Order of two Bloch levels at Γ in a body-centred cubic lattice with space group Ia3̄d

A particle in the infinite continuum has H = −∇² + V, with

V = −2.5 C₁ − 2 C₂
C₁ = cos(2x + 2y) + cos(2x − 2y) + cyclic
C₂ = sin 3x sin 2y cos z − cos 3x sin y sin 2z + cyclic

Lengths are in units of a/2π and energies of (2πħ/a)²/2m, for a cube of side a. Reciprocal vectors G = (h, j, l) have integer entries with h + j + l even, and |G|² = h² + j² + l².

At Bloch vector k = (0, 0, 0), sector A is odd under (x, y, z) → (−x, y, z + π), (−z + π/2, y + π/2, −x + 3π/2) and (x + π/2, −z + 3π/2, −y + π/2). Sector B is even under (x + π, −y, z), and odd under (−x, y, z + π) and (x + π/2, −z + 3π/2, −y + π/2). Bound their lowest levels, E_A and E_B, and Δ = E_B − E_A. “+ cyclic” adds the two images, under x → y → z → x, of all the terms before it in its sum.

Bounds are rounded outwards (lower ones down, upper ones up), and each term in a sum's upper bound is rounded up. Percentages and bounds on Δ come from the printed numbers.

Term by term V ≥ −(2.5×6 + 2×6) = −27, and subdividing the cell proves V ≥ v = −15.1.

Sector A has symmetrized waves of kinetic energy 2, 10, 12, …, of which seven are needed.

function | kinetic energy t | mean square
f₁ = sin(x + y) + sin(x − y) + cyclic | 2 | 3
f₂ = sin 3x cos y − cos 3x sin z + cyclic | 10 | 3/2
f₃ = sin 2x sin 2y sin 2z | 12 | 1/8
f₄ = cos 3x cos 2y sin z + sin 3x cos y cos 2z + cyclic | 14 | 3/4
f₅ = cos 4x sin y cos z + cyclic | 18 | 3/8
f₆ = sin(3x + 3y) + sin(3x − 3y) + cyclic | 18 | 3
f₇ = cos 4x sin 3y cos z − cos 4x sin y cos 3z + cyclic | 26 | 3/4

C₁f₁ = −(1/2) f₁ + f₂ + 2 f₄ + (1/2) f₆
C₂f₁ = (1/2) f₂ + 3 f₃ + f₄ − f₅ − (1/2) f₆ − (1/2) f₇
Vf₁ = 1.25 f₁ − 3.5 f₂ − 6 f₃ − 7 f₄ + 2 f₅ − 0.25 f₆ + f₇

So f₁ has energy θ = 2 + 1.25 = 3.25, and squared couplings (after normalization) w₂ = 3.5²/2 = 6.125, w₃ = 6²/24 = 1.5, w₄ = 7²/4 = 12.25, w₅ = 2²/8 = 0.5, w₆ = 0.25² = 0.0625 and w₇ = 1²/4 = 0.25. Orthogonal to f₁, H ≥ t + v ≥ 10 − 15.1 = −5.1. By the Schur complement, any E below −5.1 with Σ w/(t + v − E) ≤ θ − E is a lower bound. At E = −6.08 the sum is 6.125/0.98 + 1.5/2.98 + 12.25/4.98 + 0.5625/8.98 + 0.25/16.98 ≤ 6.250 + 0.504 + 2.460 + 0.063 + 0.015 = 9.292, and θ − E = 9.33, so E_A ≥ −6.08. Temple's inequality gives nothing from f₁, since −5.1, the bound on the sector's second level, doesn't exceed θ. V averages −0.75 in f₄, so f₁ + u f₄ has energy (3.25 − 3.5 u + 3.3125 u²)/(1 + 0.25 u²), and u = 0.63 gives E_A ≤ 2.15.

Sector B starts at t = 2, 4, 6, …, of which 14 are needed.

function | t | mean square
g₁ = cos y sin z | 2 | 1/4
g₂ = cos x sin 2y cos z + sin x sin y sin 2z | 6 | 1/4
g₃ = sin 2x cos 2y − sin 2x cos 2z | 8 | 1/2
g₄ = cos 3y sin z − cos y sin 3z | 10 | 1/2
g₅ = sin 2x cos 2y cos 2z | 12 | 1/8
g₆ = cos 3x sin 2y cos z − sin 3x sin y sin 2z | 14 | 1/4
g₇ = cos 2x cos 3y sin z + cos 2x cos y sin 3z | 14 | 1/4
g₈ = sin x sin 3y sin 2z − cos x sin 2y cos 3z | 14 | 1/4
g₉ = cos x sin 4y cos z − sin x sin y sin 4z | 18 | 1/4
g₁₀ = cos 3y sin 3z | 18 | 1/4
g₁₁ = sin 2x cos 4y + sin 2x cos 4z | 20 | 1/2
g₁₂ = sin 3x sin 3y sin 2z + cos 3x sin 2y cos 3z | 22 | 1/4
g₁₃ = sin 2x cos 4y cos 2z − sin 2x cos 2y cos 4z | 24 | 1/4
g₁₄ = cos x sin 4y cos 3z + sin x sin 3y sin 4z | 26 | 1/4

C₁g₁ = −(1/2) g₁ − (1/2) g₄ + g₇ + (1/2) g₁₀
C₂g₁ = (1/4) g₂ − (1/4) g₃ + (1/2) g₅ − (1/4) g₆ + (1/4) g₈ + (1/4) g₉ − (1/4) g₁₁ + (1/4) g₁₂ + (1/4) g₁₃ − (1/4) g₁₄
Vg₁ = 1.25 g₁ − 0.5 g₂ + 0.5 g₃ + 1.25 g₄ − g₅ + 0.5 g₆ − 2.5 g₇ − 0.5 g₈ − 0.5 g₉ − 1.25 g₁₀ + 0.5 g₁₁ − 0.5 g₁₂ − 0.5 g₁₃ + 0.5 g₁₄

Here θ = 2 + 1.25 = 3.25, and w₂ = 0.5² = 0.25, w₃ = 0.5²×2 = 0.5, w₄ = 1.25²×2 = 3.125, w₅ = 1²/2 = 0.5, w₆ = 0.5² = 0.25, w₇ = 2.5² = 6.25, w₈ = 0.5² = 0.25, w₉ = 0.5² = 0.25, w₁₀ = 1.25² = 1.5625, w₁₁ = 0.5²×2 = 0.5, w₁₂ = 0.5² = 0.25, w₁₃ = 0.5² = 0.25 and w₁₄ = 0.5² = 0.25. E must stay below 4 − 15.1 = −11.1. At E = −11.11 the sum is 0.25/2.01 + 0.5/4.01 + 3.125/6.01 + 0.5/8.01 + 6.75/10.01 + 1.8125/14.01 + 0.5/16.01 + 0.25/18.01 + 0.25/20.01 + 0.25/22.01 ≤ 0.125 + 0.125 + 0.520 + 0.063 + 0.675 + 0.130 + 0.032 + 0.014 + 0.013 + 0.012 = 1.709, and θ − E = 14.36, so E_B ≥ −11.11. Temple fails, as −11.1 ≤ θ. V averages −1.25 in g₇, so g₁ + u g₇ has energy (3.25 − 5 u + 12.75 u²)/(1 + u²), and u = 0.25 gives E_B ≤ 2.64.

So far −13.26 ≤ Δ ≤ 8.72, which leaves the order open. Now let P project on a sector's n functions of least kinetic energy, listed above or not. Ritz's upper bound ignores the rest. Schur's lower bound keeps the couplings to them, but lowers V to −15.1 among them. Aronszajn's lowers W = V + 15.1 ≥ 0 to WP(PWP)⁻¹PW, and also bounds the second level, which Temple's inequality needs.

sector | n | Ritz (upper) | Schur | Aronszajn | Temple | (upper − best lower)/splitting | time
A | 1 | 3.25 | −6.08 | −5.50 | no bound | 3102% | 2 ms
A | 3 | 2.26 | −3.71 | −2.92 | −47.77 | 1836% | 2 ms
A | 8 | 0.93 | 0.69 | 0.72 | 0.50 | 74% | 2 ms
A | 19 | 0.7996 | 0.7973 | 0.7974 | 0.7889 | 0.78% | 3 ms
A | 42 | 0.797891 | 0.797879 | 0.797879 | 0.797790 | 0.0043% | 5 ms
A | 94 | 0.79788106 | 0.79788105 | 0.79788104 | 0.79788100 | 3.5×10⁻⁶% | 13 ms
B | 1 | 3.25 | −11.11 | −11.11 | no bound | 5090% | 2 ms
B | 3 | 2.95 | −7.18 | −7.12 | no bound | 3569% | 3 ms
B | 9 | 1.69 | −0.60 | −0.14 | no bound | 649% | 3 ms
B | 20 | 1.17 | 1.01 | 1.03 | −0.89 | 50% | 4 ms
B | 44 | 1.0860 | 1.0778 | 1.0781 | 0.8636 | 2.8% | 8 ms
B | 99 | 1.080057 | 1.079991 | 1.079993 | 1.076594 | 0.023% | 21 ms
B | 218 | 1.08000185 | 1.08000177 | 1.08000176 | 1.07999490 | 2.8×10⁻⁵% | 90 ms

Hence 0.28212071 ≤ Δ ≤ 0.28212080, and A is lower. Among all the levels at this k (uncertified), E_A is band 9 and E_B is shared by bands 10 to 12.

First-order perturbation theory gives Δ = 0, missing the splitting. Second order gives 3.25 − 6.125/8 − 1.5/10 − 12.25/12 − 0.5625/16 − 0.25/24 ≈ 1.268 for A, which is provably too high, by about 167% of |Δ|. For B it gives 3.25 − 0.25/4 − 0.5/6 − 3.125/8 − 0.5/10 − 6.75/12 − 1.8125/16 − 0.5/18 − 0.25/20 − 0.25/22 − 0.25/24 ≈ 1.926, which is provably too high, by about 300% of |Δ|.

Against E_A ≈ 0.7979, at n = 8 the Ritz value, 0.9225, is 0.1246 too high and the Schur bound, 0.6994, is 0.0985 too low. The omitted part of the state has mean kinetic energy 33 and mean potential −3 (uncertified), where the bound assumes −15.1. Giving every omitted function the least of their kinetic energies, 30, makes the Schur bound 0.6458, which multiplies its error by 1.5. Using the floor −27 instead makes the Schur bound −0.0615, which multiplies its error by 8.7.